XY network of six spins with a staggered mode

With Pauli matrices X, Y, Z, and no cut-off on the quanta, whose energy is the unit,
H = h + a†a + gV(a + a†), g = 0.2,
h = 0.5(Z₁ + Z₂ + Z₃ + Z₄ + Z₅ + Z₆) + 0.25(X₁X₂ + Y₁Y₂ + X₁X₅ + Y₁Y₅ + X₂X₃ + Y₂Y₃ + X₂X₆ + Y₂Y₆ + X₃X₄ + Y₃Y₄ + X₄X₅ + Y₄Y₅ + X₄X₆ + Y₄Y₆ + X₅X₆ + Y₅Y₆),
V = Z₁ − Z₂ + Z₃ + Z₄ − Z₅ + Z₆.
Enclose the lowest energy E.

Bounds are rounded outwards (lower ones down, upper ones up). Gaps come from the printed numbers.

h has the lowest level −3.110. With |A|² = A†A, dropping |a + gV|² leaves h − 0.04V² ≥ −3.440, where
V² = 6 − 2(Z₁Z₂ − Z₁Z₃ − Z₁Z₄ + Z₁Z₅ − Z₁Z₆ + Z₂Z₃ + Z₂Z₄ − Z₂Z₅ + Z₂Z₆ − Z₃Z₄ + Z₃Z₅ − Z₃Z₆ + Z₄Z₅ − Z₄Z₆ + Z₅Z₆).
The bound ignores the commutators
C = [h, V] = i(X₁Y₂ − Y₁X₂ + X₁Y₅ − Y₁X₅ − X₂Y₃ + Y₂X₃ − X₂Y₆ + Y₂X₆ + X₄Y₅ − Y₄X₅ − X₅Y₆ + Y₅X₆),
D = [V, C] = −4(X₁X₂ + Y₁Y₂ + X₁X₅ + Y₁Y₅ + X₂X₃ + Y₂Y₃ + X₂X₆ + Y₂Y₆ + X₄X₅ + Y₄Y₅ + X₅X₆ + Y₅Y₆),
C†C = 12 − 2(Z₁Z₂ − X₁X₃ − Y₁Y₃ − X₁X₄ − Y₁Y₄ + Z₁Z₅ + Z₂Z₃ + Z₂Z₆ − X₃X₆ − Y₃Y₆ + Z₄Z₅ − X₄X₆ − Y₄Y₆ + Z₅Z₆) + 4(X₁X₆ + Y₁Y₆ + X₂X₅ + Y₂Y₅) − 2(X₁X₂Y₃Y₅ − X₁Y₂X₃Y₅ − Y₁X₂Y₃X₅ + Y₁Y₂X₃X₅ − X₁Y₂X₄Y₅ + X₁Y₂Y₄X₅ + Y₁X₂X₄Y₅ − Y₁X₂Y₄X₅ + X₁X₂Y₅Y₆ + X₁Y₂X₅Y₆ + Y₁X₂Y₅X₆ + Y₁Y₂X₅X₆ + X₂Y₃X₄Y₅ − X₂Y₃Y₄X₅ − Y₂X₃X₄Y₅ + Y₂X₃Y₄X₅ − X₂Y₃X₅Y₆ + X₂Y₃Y₅X₆ + Y₂X₃X₅Y₆ − Y₂X₃Y₅X₆ + X₂X₄Y₅Y₆ − X₂Y₄X₅Y₆ − Y₂X₄Y₅X₆ + Y₂Y₄X₅X₆) + 4(X₁Y₂Y₅X₆ + Y₁X₂X₅Y₆).

Eigenstates have ⟨[H, Va]⟩ = ⟨(C − V)a − gV²⟩ = 0. Adding cg times this and its adjoint turns the square into |a + g(1 − c)V − gcC|², and leaves h − g²[(1 + c²)V² − c(1 − c)D + c²C†C]. Its lowest level, a lower bound on E for any c, is at least −3.394 at c = 0.1, −3.385 at 0.15, −3.384 at 0.2, −3.393 at 0.25 and −3.411 at 0.3 (near the best of eleven values tried, 30 ms in all). For c = 0.2 the operator is
h − 0.0416V² + 0.0064D − 0.0016C†C.

The adiabatic bound works with the coordinate q = (a + a†)/2 instead. The zero-point energy of an oscillator of frequency κ gives a†a ≥ (1 − κ²)q² − (1 − κ)/2, and what is left can be minimized at each q. The lowest level of h + 0.4qV is concave in q, so it lies above its chords, and its slope is at most 2.4 in size. At q = −1.4, −1.2, …, 1.4 it is at least −3.392, −3.128, −3.021, −2.929, −2.889, −2.935, −3.005, −3.111, −3.257, −3.44, −3.652, −3.886, −4.136, −4.52, −4.93. With κ = 0.45 the worst piece is −2.95 − 1.17q + 0.7975q² − 0.275, at q ≈ 0.734, so E ≥ −3.655. A finer and wider grid gives −3.652 at κ = 0.45, and a coherent state at q = 0.55 gives E ≤ −3.293.

Ritz gives −3.276 with 1 quantum, −3.328 with 2 and −3.34284 with 4. From below, E ≥ x if every 64×64 pivot Fₙ = h + n − x − (n + 1)g²VFₙ₊₁⁻¹V is positive, where a completed square shows Fₙ ≥ n/2 for large n. With that and Ritz at 18 quanta, E is in [−3.3431673, −3.3431672] (80 ms). Relative to the shift from h's level (≈ 0.233) the gaps are 42% (square), 18% (commutator) and 133% (adiabatic).

uncertified means | h | V² | D | C†C
lowest level at c = 0 | −3.04 | 9.94 | 15.89 | 18.45
at c = 0.2 | −3.03 | 10.19 | 15.60 | 18.35
Ritz state, with ⟨a†a⟩ ≈ 0.29 | −3.00 | 10.23 | 15.08 | 18.40

As g varies, with the lower bounds on the left:
g | square | commutator (c) | adiabatic (κ) | E | coherent state
0.05 | −3.127 | −3.123 (0.2) | −3.200 (0.9) | [−3.121, −3.120] | −3.116
0.1 | −3.179 | −3.164 (0.2) | −3.315 (0.75) | [−3.154, −3.153] | −3.138
0.15 | −3.278 | −3.245 (0.2) | −3.460 (0.6) | [−3.222, −3.221] | −3.187
0.2 | −3.440 | −3.384 (0.2) | −3.652 (0.45) | [−3.344, −3.343] | −3.293
0.3 | −4.726 | −4.662 (0.1) | −5.053 (0.1) | [−4.596, −4.595] | −4.572
0.4 | −7.045 | −7.003 (0.05) | −7.441 (0.05) | [−6.959, −6.958] | −6.949